A wire network of six cells at flux 1/4 per square

1 2 3
4 5 6

Equal digits mark the unit squares of one cell, and thin wires follow the cells' outlines. With f = 1/4 flux quanta per square, bound the lowest eigenvalue λ of (−i d/ds − a)², where a is the vector potential along a wire and junctions are Kirchhoff. In a superconductor, λ sets the Little–Parks shift of Tc.

Bounds are rounded outwards (lower ones down, upper ones up). Percentages come from the printed bounds.

From the picture's lower left corner, the junctions are at A(1, 2), B(2, 2), C(0, 1), D(1, 1), E(2, 1), F(3, 1), G(1, 0), H(2, 0). A ring of length P whose flux is δ from an integer costs at least (2πδ/P)². Share out each wire's kinetic energy among rings:

cells enclosed | wires | P | flux | level | share | share×level ≥
1 | AC AD CD | 4 | 1/4 | π²/64 | 1/4 | 0.038
3 | BE BF EF | 4 | 1/4 | π²/64 | 1/4 | 0.038
4 | CD CG DG | 4 | 1/4 | π²/64 | 1/4 | 0.038
6 | EF EH FH | 4 | 1/4 | π²/64 | 1/4 | 0.038
1, 2 | AB AC BE CD DE | 6 | 1/2 | π²/36 | 1/4 | 0.068
1, 4 | AC AD CG DG | 6 | 1/2 | π²/36 | 1/4 | 0.068
2, 3 | AB AD BF DE EF | 6 | 1/2 | π²/36 | 1/4 | 0.068
2, 5 | AB AD BE DG EH GH | 6 | 1/2 | π²/36 | 1/4 | 0.068
3, 6 | BE BF EH FH | 6 | 1/2 | π²/36 | 1/4 | 0.068
4, 5 | CD CG DE EH GH | 6 | 1/2 | π²/36 | 1/4 | 0.068
5, 6 | DE DG EF FH GH | 6 | 1/2 | π²/36 | 1/4 | 0.068
1, 2, 3, 4, 5, 6 | AB AC BF CG FH GH | 10 | 3/2 | π²/100 | 1/4 | 0.024

No wire's shares may exceed 1 in all, and each wire collects share×level from every ring through it. The phase θ is for later.

wire | cells beside it | ℓ | θ = 2πf∫x dy | share used | cost per probability
AB | 2 | 1 | 0 | 1 | 0.068 + 0.068 + 0.068 + 0.024 = 0.228
AC | 1 | 2 | 0 | 1 | 0.038 + 0.068 + 0.068 + 0.024 = 0.198
AD | 1, 2 | 1 | −π/2 | 1 | 0.038 + 0.068 + 0.068 + 0.068 = 0.242
BE | 2, 3 | 1 | −π | 1 | 0.038 + 0.068 + 0.068 + 0.068 = 0.242
BF | 3 | 2 | −3π/2 | 1 | 0.038 + 0.068 + 0.068 + 0.024 = 0.198
CD | 1, 4 | 1 | 0 | 1 | 0.038 + 0.038 + 0.068 + 0.068 = 0.212
CG | 4 | 2 | 0 | 1 | 0.038 + 0.068 + 0.068 + 0.024 = 0.198
DE | 2, 5 | 1 | 0 | 1 | 0.068 + 0.068 + 0.068 + 0.068 = 0.272
DG | 4, 5 | 1 | −π/2 | 1 | 0.038 + 0.068 + 0.068 + 0.068 = 0.242
EF | 3, 6 | 1 | 0 | 1 | 0.038 + 0.038 + 0.068 + 0.068 = 0.212
EH | 5, 6 | 1 | −π | 1 | 0.038 + 0.068 + 0.068 + 0.068 = 0.242
FH | 6 | 2 | −3π/2 | 1 | 0.038 + 0.068 + 0.068 + 0.024 = 0.198
GH | 5 | 1 | 0 | 1 | 0.068 + 0.068 + 0.068 + 0.024 = 0.228

The cheapest wire bounds the whole, so λ ≥ 0.198, set by AC, BF, CG and FH. From above, London's trial state has constant modulus. If its phase winds (0, 0, 0, 0, 1, 0) times around the cells, its loop currents 2πj obey Kirchhoff's equations, with lengths as resistances and winding − flux as the source:

4j₁ − j₂ − j₄ = −1/4
−j₁ + 4j₂ − j₃ − j₅ = −1/4
−j₂ + 4j₃ − j₆ = −1/4
−j₁ + 4j₄ − j₅ = −1/4
−j₂ − j₄ + 4j₅ − j₆ = 1 − 1/4
−j₃ − j₅ + 4j₆ = −1/4

Thus j = (−60, −47, −60, −32, 93, −32)/644, and Σj×(right side) = 255/1288. Times 4π², over the total length 17, this gives λ ≤ 0.4598. The windings (0, 0, 0, 0, 0, 0) give the next-lowest value, 0.5391.

Solving on each wire gives an exact count. The levels below k² number Σ⌊kℓ/π⌋ plus the negative pivots of the Hermitian matrix with diagonal Σ cot kℓ and off-diagonals −Σexp(iθ)/sin kℓ.

Here every kℓ is below π, so only the pivots count.

k | pivots, A to H | count
0.5905 | 3.39, 2.44, 1.84, 2.55, 3.49, 0.855, 1.40, 0.0016 | 0
0.5906 | 3.39, 2.44, 1.83, 2.54, 3.49, 0.854, 1.40, −0.0017 | 1

The count gives 0.34869 ≤ λ ≤ 0.34881. The rings reach 57% of that upper bound, and London's exceeds it by 32%.

The three methods at this and other fields:

flux f | rings' bound, best shares | λ | London's bound | windings
1/20 | 0.0123 | 0.0214 to 0.0215 | 0.0216 | (0, 0, 0, 0, 0, 0)
1/10 | 0.0494 | 0.0844 to 0.0845 | 0.0863 | (0, 0, 0, 0, 0, 0)
1/5 | 0.128 | 0.295 to 0.296 | 0.346 | (0, 0, 0, 0, 0, 0)
1/4 | 0.210 | 0.34869 to 0.34881 | 0.460 | (0, 0, 0, 0, 1, 0)
3/10 | 0.153 | 0.447 to 0.448 | 0.532 | (0, 0, 0, 0, 1, 0)
2/5 | 0.228 | 0.482 to 0.483 | 0.642 | (0, 1, 0, 1, 0, 1)
1/2 | 0.308 | 0.404 to 0.405 | 0.556 | (0, 1, 0, 1, 0, 1)